Stability against breakup of charges (+5, −1, −2, −2) of masses (1, 1, 1, 1) in a plane

Four point charges move in a continuous plane, with H = Σ pᵢ²/2mᵢ + Σᵢ<ⱼ qᵢqⱼ/rᵢⱼ and ħ = 1. Particles 1 to 4 have charges +5, −1, −2, −2 and masses 1, 1, 1, 1. E is the bottom of the spectrum, at zero total momentum, with identical particles symmetric in space. Labels such as 12 name groups of particles. Is there a bound state, and by how much?

All bounds are rounded outwards (lower ones down, upper ones up). Percentages come from the printed numbers and, except the first trial function's, are rounded down.

By the HVZ theorem the continuum starts at the lowest breakup into two fragments. A trial energy proves binding only against lower bounds on those. A fragment with no attraction counts as 0, and a pair with attraction −g/r and ν = 1/mᵢ + 1/mⱼ has −2g²/ν. Triples are bounded below by a verified local energy (Barta) or by their pairs. Upper bounds come from Gaussians or from their own breakups. Rounded outwards:
12: g = 5, ν = 2, energy −25
13, 14: g = 10, ν = 2, energy −100
123, 124: [−113.511, −113.074], at least 13% below its pair 13
134: [−161.487, −160.953], at least 60% below its pair 13

The breakups, up to symmetry, are:
fragments | their charges | energy
134 + 2 | +1, −1 | [−161.487, −160.953]
123 + 4 | +2, −2 | [−113.511, −113.074]
13 + 24 | +3, −3 | −100
12 + 34 | +4, −4 | −25
234 + 1 | −5, +5 | 0
The lowest is 134 + 2. If the lowest breakup has oppositely charged fragments, their 1/r tail binds them. Here every breakup is of that type. So the system is bound whatever a trial function gives.

A first trial function is exp(−Σ aᵢⱼrᵢⱼ²), with a₁₂ = 0.47, a₁₃ = a₁₄ = 29 and the rest zero. Its kinetic energy is Σaν ≈ (0.47 × 2 + 2 × 29 × 2) ≈ 116.9. Each ⟨1/r⟩ is √(2π/Ω), where Ω is the pair's resistance in a network of conductances aᵢⱼ: Ω₁₂ = 2.128, Ω₁₃ = Ω₁₄ = 0.03448, Ω₂₃ = Ω₂₄ = 2.162, Ω₃₄ = 0.06897. The potential energy is −5 × 1.718 − 20 × 13.50 + 4 × 1.705 + 4 × 9.545 ≈ −233.6. The total, about −116.7, is 28% short of −161.487.

Sums of such Gaussians, symmetrized and with every aᵢⱼ locally optimized as a random search adds terms, under a growing cap on their widths, give in ball arithmetic the upper bounds U. Margins are relative, and rounded down.
Gaussians | U | margin below −161.487 | below −160.953 (no proof) | seconds
1 | −135.7 | −16.0% | −15.7% | 0.02
3 | −159.2 | −1.42% | −1.09% | 0.08
8 | −162.1 | 0.379% | 0.712% | 0.3
20 | −163.375 | 1.16% | 1.50% | 1.1
60 | −163.646 | 1.33% | 1.67% | 2.8
200 | −163.667 | 1.34% | 1.68% | 12

U first passes −161.487 with eight Gaussians. The system is bound, by at least 2.18. A separate splitting of H into triples gives E ≥ −166.71, so the binding energy is at most 5.76.

In the last trial state (⟨1/r⟩ is rounded so as to raise the energy, and ⟨r⟩ is uncertified):
pairs | qᵢqⱼ | ⟨1/r⟩ | ⟨r⟩ | ⟨r⟩ of the pair alone
12 | −5 | 5.0117 | 0.441 | 0.200
13, 14 | −10 | 18.041 | 0.114 | 0.100
23, 24 | +2 | 4.2351 | 0.454 | –
34 | +4 | 10.406 | 0.158 | –